Casimir inequalities for a spin-½ Heisenberg strip with three sites, one triangle and one square per cell

Each cell n ∈ ℤ has spins aₙ, bₙ and cₙ of length ½ (ħ = 1), and

H = Σₙ [2 (aₙ·bₙ + aₙ·aₙ₊₁ + bₙ·cₙ + bₙ·cₙ₊₁) + 3 (aₙ·bₙ₊₁ + cₙ·aₙ₊₂)].

Bound the ground-state energy per cell, e, in exact rationals by adding angular momenta.

Bounds and percentage ranges are rounded outwards (lower ends down, upper ends up), but a fraction's decimal after ≈ is rounded to the nearest. The gap and percentages come from the printed bounds.

Averaged over n, let x = ⟨aₙ·bₙ⟩, y = ⟨aₙ·aₙ₊₁⟩, z = ⟨aₙ·bₙ₊₁⟩, u = ⟨bₙ·cₙ⟩, v = ⟨bₙ·cₙ₊₁⟩ and w = ⟨cₙ·aₙ₊₂⟩, so that e = 2x + 2y + 3z + 2u + 2v + 3w. A block here is two groups of spins, with one coupling inside each and one between them. The pairs in a group of total length A add up to [A(A + 1) − Σs(s + 1)]/2, and groups of lengths A ≥ B have a scalar product in [−B(A + 1), AB]. A block's lowest level is a linear inequality on the means, and a linear program combines these.

Single bonds give x ≥ −3/4, y ≥ −3/4, z ≥ −3/4, u ≥ −3/4, v ≥ −3/4 and w ≥ −3/4, so e ≥ −3/2 − 3/2 − 9/4 − 3/2 − 3/2 − 9/4 = −21/2 = −10.5.

Blocks of three spins:
- (a₁ + a₂ + b₂)² ≥ 3/4 (spin ½ or more) puts its three pairs' sum at or above (3/4 − 3×3/4)/2, so x + y + z ≥ −3/4 (the last optimum had −9/4).
- b₂·(a₁ + c₃) ≥ −½×(1 + 1), so z + v ≥ −1 (was −3/2).
- c₁·(b₁ + a₃) ≥ −½×(1 + 1), so u + w ≥ −1 (was −3/2).
- c₂·(b₁ + a₄) ≥ −½×(1 + 1), so v + w ≥ −1 (was −3/2).
Then e = 2(x + y + z) + (z + v) + 2(u + w) + (v + w) ≥ −3/2 − 1 − 2 − 1 = −11/2 = −5.5. An optimal point is x = −1/2, y = 1/4, z = −1/2, u = −1/2, v = −1/2, w = −1/2.

Blocks of up to four spins:
- a₃·(c₁ + b₄) ≥ −½×(1 + 1), so z + w ≥ −1.
- c₂·(b₁ + b₂ + a₄) ≥ −½×(3/2 + 1), so u + v + w ≥ −5/4 (was −3/2).
Then e = 2(x + y + z) + (z + w) + 2(u + v + w) ≥ −3/2 − 1 − 5/2 = −5. An optimal point is x = −1/4, y = 0, z = −1/2, u = −1/2, v = −1/4, w = −1/2. Such blocks of five or six gain nothing in x, y, z, u, v and w alone.

Bring in the uncoupled p = ⟨bₙ·bₙ₊₁⟩, q = ⟨bₙ·aₙ₊₂⟩ and r = ⟨bₙ·aₙ₊₃⟩, which must cancel in the end:
- a₃·(c₁ + b₃ + b₄) ≥ −½×(3/2 + 1), so x + z + w ≥ −5/4.
- With a₃ + a₄ of length 0 or 1, −2 b₁·(a₃ + a₄) + a₃·a₄ is at least 0 − 3/4 = −3/4 or −1 + 1/4 = −3/4, so y − 2q − 2r ≥ −3/4.
- b₂·(a₁ + c₂ + c₃) ≥ −½×(3/2 + 1), so z + u + v ≥ −5/4.
- With b₁ + b₂ + a₄ of length ½ or 3/2, 3 c₂·(b₁ + b₂ + a₄) + b₁·b₂ + b₁·a₄ + b₂·a₄ is at least −9/4 − 3/4 = −3 or −15/4 + 3/4 = −3, so 3u + 3v + 3w + p + q + r ≥ −3.
- b₁·b₂ ≤ ½×½, so p ≤ 1/4.
Then e = (22/13)(x + y + z) + (4/13)(x + z + w) + (4/13)(y − 2q − 2r) + (2/13)(z + u + v) + (11/13)(z + w) + (8/13)(3u + 3v + 3w + p + q + r) − (8/13)p ≥ −33/26 − 5/13 − 3/13 − 5/26 − 11/13 − 24/13 − 2/13 = −64/13 ≈ −4.9231. An optimal point is x = −1/4, y = 1/52, z = −27/52, u = −25/52, v = −1/4, w = −25/52, p = 1/4, q = 11/52, r = 9/52.

All two-group blocks of up to six among nine consecutive spins (ordered a₁, b₁, c₁, a₂, …), with 24 unknowns, give e ≥ −4.6310 from 21 inequalities, a separate certificate that is not printed. The uncoupled p, q and r were picked with hindsight, by trying subsets of the means in this program's certificate.

From above, take products of blocks in which two groups at full length are coupled to their least total spin. The projection theorem gives the moments, and a bond between blocks has their product. Periods of 1, 2 and 3 cells were searched.
- Single spins, repeated every two cells: point a₁, b₁, b₂ up and c₁, a₂, c₂ down. Then x = (1/4 − 1/4)/2 = 0, y = −1/4, z = (1/4 − 1/4)/2 = 0, u = −1/4, v = −1/4 and w = (−1/4 + 1/4)/2 = 0, so e ≤ −3/2 = −1.5.
- Pairs, repeated every two cells: couple a₁ with b₂ to a singlet, so that ⟨a₁·b₂⟩ = −3/4; likewise b₁ with c₁; likewise c₂ with a₄. Then x = 0, y = 0, z = (−3/4 + 0)/2 = −3/8, u = (−3/4 + 0)/2 = −3/8, v = 0 and w = (0 − 3/4)/2 = −3/8, so e ≤ −3.
- Up to four spins, repeated every three cells: couple c₁ + b₄ (spin 1) with a₃ to total spin ½, pointing up, so that, for example, ⟨c₁·a₃⟩ = −1/2, ⟨cᶻ₁⟩ = 1/3 and ⟨aᶻ₃⟩ = −1/6; couple a₂ + c₃ (spin 1) with b₂ + b₃ (spin 1) to a singlet, so that, for example, ⟨a₂·b₂⟩ = −1/2; couple c₂ with a₄ to a singlet, so that ⟨c₂·a₄⟩ = −3/4. Then x = (2×0 − 1/2)/3 = −1/6, y = 0, z = (0 − 2×1/2)/3 = −1/3, u = (1/9 + 0 − 1/2)/3 = −7/54, v = (2×0 − 1/2)/3 = −1/6 and w = (−1/2 − 3/4 + 0)/3 = −5/12, so e ≤ −343/108 ≈ −3.1759.

Numerically, locally translation-invariant density matrices on 11 spins certify e ≥ −4.342 (0.8 s for the best cluster tried), and a matrix-product state of bond dimension 32 certifies e ≤ −3.935 (2 s). The gap between the rational bounds −4.6310 (from all two-group blocks) and −343/108 is 1.46, about 37% of |e| ≈ 3.935. By the numerical bounds, the rational lower bound's own error is 19 to 48% of that gap.

The matrix-product state has x = −0.192, y = 0.044, z = −0.386, u = −0.281, v = −0.250, w = −0.473, p = 0.116, q = 0.136 and r = 0.125 (uncertified). Its excess over −64/13, which includes its own error, is the sum of each inequality's slack times its multiplier:

inequality | slack | multiplier | product
x + y + z ≥ −3/4 | 0.216 | 22/13 | 0.366
x + z + w ≥ −5/4 | 0.199 | 4/13 | 0.061
y − 2q − 2r ≥ −3/4 | 0.272 | 4/13 | 0.084
z + u + v ≥ −5/4 | 0.333 | 2/13 | 0.051
z + w ≥ −1 | 0.141 | 11/13 | 0.119
3u + 3v + 3w + p + q + r ≥ −3 | 0.365 | 8/13 | 0.225
p ≤ 1/4 | 0.134 | 8/13 | 0.082

These products, from the rounded means, add up to 0.988.

With coupling J on the z and w bonds, e = 2x + 2y + Jz + 2u + 2v + Jw. Keep to coupled pairs. Other blocks then matter too:
- b₁·(c₁ + c₂) ≥ −½×(1 + 1), so u + v ≥ −1.
- b₁·(a₁ + c₁ + c₂) ≥ −½×(3/2 + 1), so x + u + v ≥ −5/4.
- a₂·(a₁ + b₂ + a₃) ≥ −½×(3/2 + 1), so x + 2y ≥ −5/4.

J | optimal x, y, z, u, v, w | e ≥
0 to 2 | −1/4, −1/2, 0, −3/4, −1/4, −1/4 | −7/2 − (1/4)J
2 to 8 | 0, −1/4, −1/2, −1/2, −1/4, −1/2 | −2 − J